Temple and Schur bounds for Fe₄ as a butterfly

All 4 sites are Fe³⁺ (s = 5/2). H = Σ J Sᵢ·Sⱼ over 5 bonds (model values, cm⁻¹):
J = 50 on 1–3, 2–3
J = 40 on 2–4
J = 30 on 1–4
J = 10 on 1–2
Bound E(S), the lowest energy of total spin S, and find the ground state's spin.

Bounds are rounded outwards (lower ones down, upper ones up), and the squared elements w and the terms of Schur's sum are rounded up. Errors and differences come from the printed numbers.

With S(…) summing spins, H is H₀ = 10 S₁·S₂ + 40 S(1,2)·S(3,4) plus V = 10 S₁·S₃ − 10 S₁·S₄ + 10 S₂·S₃. If S(1,2) and S(3,4) have spins a and b, H₀ has Kambe's levels ε = −15 a(a+1) − 20 b(b+1) + 20 S(S+1) − 87.5. Piece by piece,
  10 S₃·S(1,2) ≥ −10×(5/2)×(5 + 1) = −150
  −10 S₁·S₄ ≥ −10×(5/2)×(5/2) = −62.5
So V ≥ −150 − 62.5 = −212.5.

By Weyl, a sector's nth level is at least its nth ε − 212.5; ρ is this bound for n = 2. Its first Kambe state has ⟨H⟩ = η ≥ E, where each bond of V adds J × projection factors × the dot product of the groups it joins. V's squared elements w to other states follow from 6j symbols, and only nonzero ones are listed. Temple gives E ≥ η − Σw/(ρ − η) if η < ρ. The Schur complement gives E ≥ L if L < ρ and Σ w/(ε − 212.5 − L) ≤ η − L.

S = 0, 6 multiplets: (a, b) = (5, 5) at ε = −1137.5, (4, 4) at −787.5, (3, 3) at −507.5, (2, 2) at −297.5, …
  η = −1137.5 + 10×(1/2)×(1/2)×(−30) − 10×(1/2)×(1/2)×(−30) + 10×(1/2)×(1/2)×(−30) = −1212.5, and ρ = −1000.
  To (4, 4) at −787.5: w = (10 + 10 − 10)²×275/144 < 190.98
  Temple: E ≥ −1212.5 − 190.98/212.5 ≥ −1213.399.
  Schur: L = −1213.395 works, as 190.98/213.395 ≤ 0.89497 ≤ 0.895.

S = 1, 15 multiplets: (a, b) = (5, 5) at ε = −1097.5, (4, 5) at −947.5, (5, 4) at −897.5, (4, 4) at −747.5, …
  η = −1097.5 + 10×(1/2)×(1/2)×(−29) − 10×(1/2)×(1/2)×(−29) + 10×(1/2)×(1/2)×(−29) = −1170, and ρ = −1160.
  To (4, 5) at −947.5: w = (10 − 10 − 10)²×3/8 = 37.5
  To (5, 4) at −897.5: w = (10 + 10 + 10)²×3/8 = 337.5
  To (4, 4) at −747.5: w = (10 + 10 − 10)²×11/6 < 183.34
  Temple: E ≥ −1170 − 558.34/10 ≥ −1225.834.
  Schur: L = −1177.906 works, as 37.5/17.906 + 337.5/67.906 + 183.34/217.906 ≤ 2.09428 + 4.97011 + 0.84138 = 7.90577 ≤ 7.906.

S = 2, 21 multiplets: (a, b) = (5, 5) at ε = −1017.5, (4, 5) at −867.5, (5, 4) at −817.5, (3, 5) at −747.5, …
  η = −1017.5 + 10×(1/2)×(1/2)×(−27) − 10×(1/2)×(1/2)×(−27) + 10×(1/2)×(1/2)×(−27) = −1085, and ρ = −1080.
  To (4, 5) at −867.5: w = (10 − 10 − 10)²×13/12 < 108.34
  To (5, 4) at −817.5: w = (10 + 10 + 10)²×13/12 = 975
  To (4, 4) at −667.5: w = (10 + 10 − 10)²×91/54 < 168.52
  Temple: E ≥ −1085 − 1251.86/5 ≥ −1335.372, worse than Weyl's −1230.
  Schur: L = −1103.594 works, as 108.34/23.594 + 975/73.594 + 168.52/223.594 ≤ 4.59185 + 13.24837 + 0.75369 = 18.59391 ≤ 18.594.

Diagonalization certifies −1213.00985 ≤ E(0) ≤ −1213.00984. Errors from that upper end, relative to η − E ≈ −1212.5 + 1213.00984 = 0.50984, with Schur and Ritz keeping the lowest Kambe states exactly:
  Weyl: ≥ −1350 (26869%)
  Temple: ≥ −1213.399 (76%)
  1 state: ≥ −1213.395 (76%), ≤ −1212.5 (100%)
  2 states: ≥ −1213.01032 (0.094%), ≤ −1213.0085 (0.26%)
  3 states: ≥ −1213.00985 (<0.01%), ≤ −1213.00984 (<0.01%)
Second-order perturbation theory, −1212.5 − 190.98/350 ≈ −1213.046, is too low by 7.1% of η − E.

For other spins Weyl gives E(3) ≥ −1110 from (5, 5), E(4) ≥ −950 from (5, 5), E(5) ≥ −750 from (5, 5), and no less for the rest. So S = 0 is lowest, by between −1177.906 + 1213.00984 = 35.10384 and −1170 + 1213.00985 = 43.00985 cm⁻¹.